The best order of 6 unequal ions in a linear harmonic trap

6 classical particles move on the x axis: 2 of kind A (charge q = 1, trap energy 0.5x²), 3 of kind B (charge q = 2, trap energy x² − x) and 1 of kind C (charge q = 4, trap energy 2x² − 0.4x). A pair at distance r adds qq′/r. Find the order in the ground state, and enclose its energy E₀.

Bounds, including the cost of other orders, are rounded outwards (lower ones down, upper ones up), and the closest rival's energy down and its slack up. Percentages come from the printed bounds.

In a fixed order each pair energy is convex in x′ − x, so it lies above its tangent at trial positions, a constant force qq′/r². The particles then decouple. With G the net force on one from the others and the linear term, minimizing kx²/2 − Gx, where k = q, gives E ≥ E_trial − Σ (kx − G)²/(2k) for that whole order. Take AACBBB at −2.7, −1.86, −0.64, 0.69, 1.71, 2.86. For each later particle, a row gives the distance, the pair energy and the force on that particle.
A₁ | 0.84, 1.1905, 1.4172 | 2.06, 1.9417, 0.9426 | 3.39, 0.59, 0.174 | 4.41, 0.4535, 0.1028 | 5.56, 0.3597, 0.0647
A₂ | 1.22, 3.2787, 2.6874 | 2.55, 0.7843, 0.3076 | 3.57, 0.5602, 0.1569 | 4.72, 0.4237, 0.0898
C₃ | 1.33, 6.015, 4.5226 | 2.35, 3.4043, 1.4486 | 3.5, 2.2857, 0.6531
B₄ | 1.02, 3.9216, 3.8447 | 2.17, 1.8433, 0.8495
B₅ | 1.15, 3.4783, 3.0246
particle | G | kx | slack
A₁ | −2.7013 | −2.7 | 8.5×10⁻⁷
A₂ | −1.8245 | −1.86 | 0.00063
C₃ | −2.5943 | −2.56 | 0.00015
B₄ | 1.31 | 1.38 | 0.0012
B₅ | 3.5284 | 3.42 | 0.0029
B₆ | 5.6817 | 5.72 | 0.00037
The rows' pair energies sum to 4.5354 + 5.0469 + 11.705 + 5.7649 + 3.4783, and the trap adds 12.7698. The minimum for AACBBB is therefore in [43.2950, 43.3004].

trial for AACBBB | lower | upper | gap/E₀
equal spacing 1.1 from −2.75, matched to the equilibrium | 39.3 | 43.8 | 10%
equilibrium rounded to 0.1 | 42.96 | 43.35 | 0.90%
equilibrium rounded to 0.01 | 43.2950 | 43.3004 | 0.012%
equilibrium rounded to 0.001 | 43.299822 | 43.299856 | 7.9×10⁻⁵%

The closest rival, ACABBB, taken at −2.57, −1.17, −0.09, 0.74, 1.74, 2.88, has the unbalanced forces 0.009, 0.066, −0.045, −0.075, 0.092, −0.027, so it can't go below its energy less its slack, 43.888 − 0.006 = 43.882. Certifying all 60 orders at their equilibria, in interval arithmetic, took 0.08 s. The table has the lowest 14 and the highest two.
rank | order | spacings | E, at least
1 | AACBBB | 0.84, 1.21, 1.33, 1.03, 1.14 | 43.299851
2 | ACABBB | 1.40, 1.07, 0.83, 1.01, 1.14 | 43.887
3 | ACBABB | 1.41, 1.31, 0.76, 0.82, 1.13 | 44.45
4 | AABCBB | 0.82, 0.93, 1.26, 1.36, 1.17 | 44.53
5 | ACBBAB | 1.41, 1.33, 0.97, 0.79, 0.93 | 44.88
6 | CAABBB | 1.07, 0.62, 0.79, 0.99, 1.13 | 44.97
7 | ACBBBA | 1.41, 1.34, 0.99, 1.02, 0.96 | 45.20
8 | ABACBB | 1.07, 0.81, 1.06, 1.35, 1.17 | 45.24
9 | ABCABB | 1.10, 1.30, 1.05, 0.86, 1.15 | 45.36
10 | CABABB | 1.09, 0.81, 0.75, 0.81, 1.12 | 45.46
11 | ABCBAB | 1.10, 1.31, 1.29, 0.81, 0.94 | 45.86
12 | CABBAB | 1.10, 0.82, 0.95, 0.79, 0.92 | 45.87
13 | CBAABB | 1.33, 0.73, 0.58, 0.80, 1.12 | 46.11
14 | CABBBA | 1.10, 0.83, 0.97, 1.01, 0.95 | 46.18
59 | BBABAC | 1.07, 0.73, 0.74, 0.73, 1.04 | 51.74
60 | BBBAAC | 1.08, 0.93, 0.69, 0.57, 1.02 | 52.26
The first equilibrium's energy is at most 43.299852. So 43.299851 ≤ E₀ ≤ 43.299852, and the ground state is AACBBB. Any other order costs at least 0.58 more, about 1.3% of E₀.